A donor in a parabolic well and a perpendicular magnetic field

The confinement has ω_z = 0.1, and B = 0.2 lies along z. In effective atomic units and without spin, H = ½(p + A)² + 0.005z² − 1/r, with A = (−0.1y, 0.1x, 0). Enclose E, the lowest level with L_z = m = −1 and even parity under z → −z, in the 3D continuum.

Bounds, including intermediate ones, are rounded outwards (lower ones down, upper ones up), and each ε up to which W ≥ 0 is proved is rounded down. Gaps and percentages come from the printed numbers.

In this sector H = H₀ − 1/r with H₀ = ½p² + 0.005ρ² + 0.005z² − 0.1, where ρ² = x² + y². Its transverse frequency is 0.1. Its spectrum in the sector starts at E₀ = 2·0.1 + 0.5·0.1 − 0.1 = 0.15.

Dropping the harmonic terms leaves the Coulomb level n = 2, so E ≥ −1/8 − 0.1. By the diamagnetic inequality, 0.498(p + A)² − 1/r ≥ −0.5/0.996. The rest of H is at least 0.0035, so E ≥ −0.4986. The tangent 0.005ρ² ≥ 0.0526 − 0.13875/ρ² turns |m| = 1 into 0.85 and n into 1.85, so dropping the well in z, E ≥ −0.1935. Giving 0.36p² to the attraction puts its level n = 2 at −0.125/0.72. Then H₀ − 0.36p² starts at 0.25·√0.28 − 0.1 ≥ 0.0322. Together, E ≥ −0.1415. From above, the trial function r e^(−λr) with nℓ = 2p has ⟨H⟩ = 0.5λ² − 0.5λ − 0.1 + 0.0375/λ², and λ = 0.71 gives E ≤ −0.1285.

To prove E ≥ ε, show that H − ε has no negative eigenvalue. For a share t of the kinetic energy, write H − ε = [t(p² + λ²)/2 − 1/r] + W. The bracket is diagonal in the Sturmians, which are Coulomb functions with the common exponent λ and ⟨1/r⟩ = 1. Its entries are tλn − 1, with n = radial nodes + ℓ + 1, so only the first few are negative. If W ≥ 0, then W ≥ WP(PWP)⁻¹PW for any projector P (Aronszajn), and with P on a few Sturmians that leaves a finite matrix. For one function φ, with w = ⟨s, Wφ⟩ on each Sturmian s, the determinant changes sign, so that one negative eigenvalue is lifted, if ⟨φ, Wφ⟩ + Σw²/(tλn − 1) < 0. Sturmians left out of a table have w = 0.

Take t = 0.6017, λ = 0.8 and ε = −0.1349. Then H₀ − 0.30085p² starts at 0.25·√0.3983 − 0.1 ≥ 0.057777. That is at least ε + tλ²/2 = 0.057644, so W ≥ 0. For the single Sturmian φ with nℓ = 2p,
  Wφ = [0.63728/r − 0.2851 + 0.005ρ² + 0.005z²]φ.
The table has each operator's element between s and φ at λ = 1. By scaling, w is their sum with the weights −0.2851/0.8 = −0.356375, 0.005/0.8³ ≈ 0.00976563 and 0.005/0.8³ ≈ 0.00976563, plus 0.63728 for s = φ.
s (nℓ) | overlap | ρ² | z² | w | tλn − 1 | w²/(tλn − 1)
2p | 2 | 12 | 3 | 0.071014 | −0.03728 | −0.13527
3p | −1 | −18 | −9/2 | 0.13665 | 0.44408 | 0.042049
4p | 0 | 18√10/5 | 9√10/10 | 0.13897 | 0.92544 | 0.020869
4f | 0 | −8√15/5 | 8√15/5 | 0 | 0.92544 | 0
5p | 0 | −6√5/5 | −3√5/10 | −0.032755 | 1.4068 | 7.6265e-4
5f | 0 | 2√30/5 | −2√30/5 | 0 | 1.4068 | 0
The last column and ⟨φ, Wφ⟩ = 0.071014 add up to −5.8e-4 < 0. That lifts the bracket's only negative entry, so E ≥ −0.1349.

Now P takes all Sturmians with n ≤ N. The upper bound is Rayleigh–Ritz's in the same shells, with its own λ, and both are checked in interval arithmetic.
N | functions | λ | t | lower | upper | gap/binding | seconds, given λ
2 | 1 | 0.8 | 0.6017 | −0.13483 | −0.1284 | 0.023 | 0.02
3 | 2 | 1 | 0.4427 | −0.13479 | −0.1335 | 0.0045 | 0.01
4 | 4 | 0.85 | 0.5565 | −0.134599 | −0.13430 | 0.0011 | 0.02
6 | 9 | 0.85 | 0.5565 | −0.1345880 | −0.134567 | 7.4e-5 | 0.02
8 | 16 | 1.2 | 0.3318 | −0.13458580 | −0.13458422 | 5.6e-6 | 0.02
11 | 30 | 1.5 | 0.22 | −0.1345848474 | −0.1345848419 | 1.9e-8 | 0.01
The binding energy obeys 0.2845848419 ≤ E₀ − E ≤ 0.2845848474, and relative gaps use its lower end. The earlier lower bounds fall short of the best upper one by 32% (free atom), 128% (diamagnetic inequality), 21% (tangent), 2.4% (shared kinetic energy) and 0.11% (one-function projection). For a host like InAs (mass 0.023, permittivity 15) the energy unit is 2.78 meV, so this level lies about 0.791 meV below E₀ at 0.111 T.

Perturbation theory from −1/8 adds 0.05 at first order, and −0.264 (ℓ = 1) at second order. Its total, −0.339, is below the best lower bound by 72% of the binding energy.

At N = 6 and λ = 0.85, a small t leaves more Sturmians with tλn < 1, and a large t makes W ≥ 0 fail sooner:
t | 1/(tλ) | W ≥ 0 is proved up to ε = | lower
0.06 | 19.6 | 0.1207 | none found
0.1 | 11.8 | 0.1010 | none found
0.3 | 3.92 | 0.0007 | −0.134674
0.5565 | 2.11 | −0.13455 | −0.1345880
0.77 | 1.53 | −0.2583 | −0.259

The best Ritz function's moments (uncertified), with the first trial's in brackets, are ⟨1/r⟩ ≈ 0.344 (0.355), ⟨ρ²⟩ ≈ 11.0 (11.9) and ⟨z²⟩ ≈ 2.75 (2.98). The weights of ℓ = 1, 3 and 5 are 1.0000, <1e-12 and <1e-12.

Other levels, bounded the same way:
sector | level | lower | upper | level − E ≥ | ≤
m = 0, even in z | 1 | −0.48568 | −0.48567 | −0.35110 | −0.35108
m = 0, odd in z | 1 | −0.03459 | −0.03457 | 0.09999 | 0.10002
m = −1, odd in z | 1 | 0.04195 | 0.04196 | 0.17653 | 0.17655

The sector's lowest level of H + gρ² is concave in g, and its slope is the mean ⟨ρ²⟩. So the chords between lower bounds at ±g and E ≤ −0.1345848419 enclose that mean.
g | lower at g | lower at −g | mean ≥ | ≤
0.002 | −0.1137389366 | −0.1581068377 | 10.4 | 11.8
0.0001 | −0.1334885465 | −0.1356876529 | 10.962 | 11.029
0.00002 | −0.1343650713 | −0.1348048837 | 10.988 | 11.003
The magnetic moment is −dE/dB = 0.5 − 0.05⟨ρ²⟩, so it lies between −0.05015 and −0.04940.